A waveguide of width 5 with two bulges

x | 0 | 4 | 6 | 12 | 18 | 20 | 22 | 24 | 28 | 32
ceiling | 5 | 6 | 7 | 5 | 7 | 5 | 6 | 5 | 3 | 2
floor | 0 | −1 | 0 | 1 | 1 | 2 | 2 | 0 | −2 | −3

Two hard walls run straight between these heights, and level beyond them. Bound the eigenvalues λₙ of −∇² below the continuum.

Bounds are rounded outwards (lower ones down, upper ones up). Gaps and percentages come from the printed numbers.

The continuum's edge is π²/25 = 0.3947842. A cross-section of width w costs at least V = π²/w², so the lowest level of −f″ + Vf is a lower bound. Trial states f(x) times the local transverse ground state instead see W = V + (π²(a² + ab + b²)/3 + (a − b)²/4)/w², where a and b are the floor's and ceiling's slopes. So every level of −f″ + Wf is an upper bound (Born–Huang).

x | w | a, b | Ww²
0 to 4 | 5 to 7 | −1/4, 1/4 | 49π²/48 + 1/16 = 10.14
4 to 6 | 7 | 1/2, 1/2 | 5π²/4 = 12.34
6 to 12 | 7 to 4 | 1/6, −1/3 | 37π²/36 + 1/16 = 10.21
12 to 18 | 4 to 6 | 0, 1/3 | 28π²/27 + 1/36 = 10.26
18 to 20 | 6 to 3 | 1/2, −1 | 5π²/4 + 9/16 = 12.90
20 to 22 | 3 to 4 | 0, 1/2 | 13π²/12 + 1/16 = 10.75
22 to 24 | 4 to 5 | −1, −1/2 | 19π²/12 + 1/16 = 15.69
24 to 28 | 5 | −1/2, −1/2 | 5π²/4 = 12.34
28 to 32 | 5 | −1/4, −1/4 | 17π²/16 = 10.49

At the energy edge − κ², the solution that decays on the left starts with f′/f = κ. By Sturm, a level lies lower exactly if f has a node or ends with f′/f < −κ. In unit steps, integrate with each step's least V at κ = 0.36, and with its largest W at κ = 0.26. The integration carries unrounded values.

to x | w there | least V | f′/f | largest W | f′/f
1 | 11/2 | 0.326 | 0.310 | 0.406 | 0.268
2 | 6 | 0.274 | 0.244 | 0.335 | 0.218
3 | 13/2 | 0.234 | 0.170 | 0.282 | 0.141
4 | 7 | 0.201 | 0.089 | 0.240 | 0.044
5 | 7 | 0.201 | 0.022 | 0.252 | −0.032
6 | 7 | 0.201 | −0.042 | 0.252 | −0.113
7 | 13/2 | 0.201 | −0.112 | 0.242 | −0.227
8 | 6 | 0.234 | −0.162 | 0.284 | −0.353
9 | 11/2 | 0.274 | −0.183 | 0.337 | −0.529
10 | 5 | 0.326 | −0.150 | 0.408 | −0.926
11 | 9/2 | 0.395 | −0.030 | 0.504 | −6.1
12 | 4 | 0.487 | 0.182 | 0.638 | node
13 | 13/3 | 0.526 | 0.361 | 0.641 | –
14 | 14/3 | 0.453 | 0.402 | 0.547 | –
15 | 5 | 0.395 | 0.380 | 0.471 | –
16 | 16/3 | 0.347 | 0.335 | 0.411 | –
17 | 17/3 | 0.307 | 0.283 | 0.361 | –
18 | 6 | 0.274 | 0.228 | 0.320 | –
19 | 9/2 | 0.274 | 0.193 | 0.637 | –
20 | 3 | 0.487 | 0.339 | 1.433 | –
21 | 7/2 | 0.806 | 0.620 | 1.195 | –
22 | 4 | 0.617 | 0.601 | 0.878 | –
23 | 9/2 | 0.487 | 0.518 | 0.981 | –
24 | 5 | 0.395 | 0.429 | 0.775 | –
25 | 5 | 0.395 | 0.392 | 0.493 | –
26 | 5 | 0.395 | 0.375 | 0.493 | –
27 | 5 | 0.395 | 0.367 | 0.493 | –
28 | 5 | 0.395 | 0.364 | 0.493 | –
29 | 5 | 0.395 | 0.362 | 0.419 | –
30 | 5 | 0.395 | 0.361 | 0.419 | –
31 | 5 | 0.395 | 0.360 | 0.419 | –
32 | 5 | 0.395 | 0.360 | 0.419 | –

The first ends above −0.36 with no node, so no level is below 0.2651. The second has a node, so λ₁ ≤ 0.3272. These and finer steps give these levels, where with V only the first is a bound:

step | levels with V | with W
1 | 0.2732 | 0.3229
1/4 | 0.2825 | 0.3104
1/32 | 0.2855 | 0.3070

Cutting off a lead 1.5 widths down with a Robin wall of coefficient κ leaves a tail that costs at least its threshold minus κ². So λₙ is at least the smaller of that and the cut region's n-th level, which finite elements bound by Lehmann–Goerisch. The same functions, with tails that decay at the rate κ, give upper bounds. Binding is the edge minus the upper bound.

n | κ | lower | upper | binding/edge | gap/binding
1 | 0.3105 | 0.298292 | 0.298294 | 24.4% | 0.0021%

Neumann cuts at x = 0 and 32 leave level 2 at or above 0.4351, so exactly one level lies below the edge. Of the binding energy of λ₁, in steps of 1/32, V gives 113%, and W gives 91%.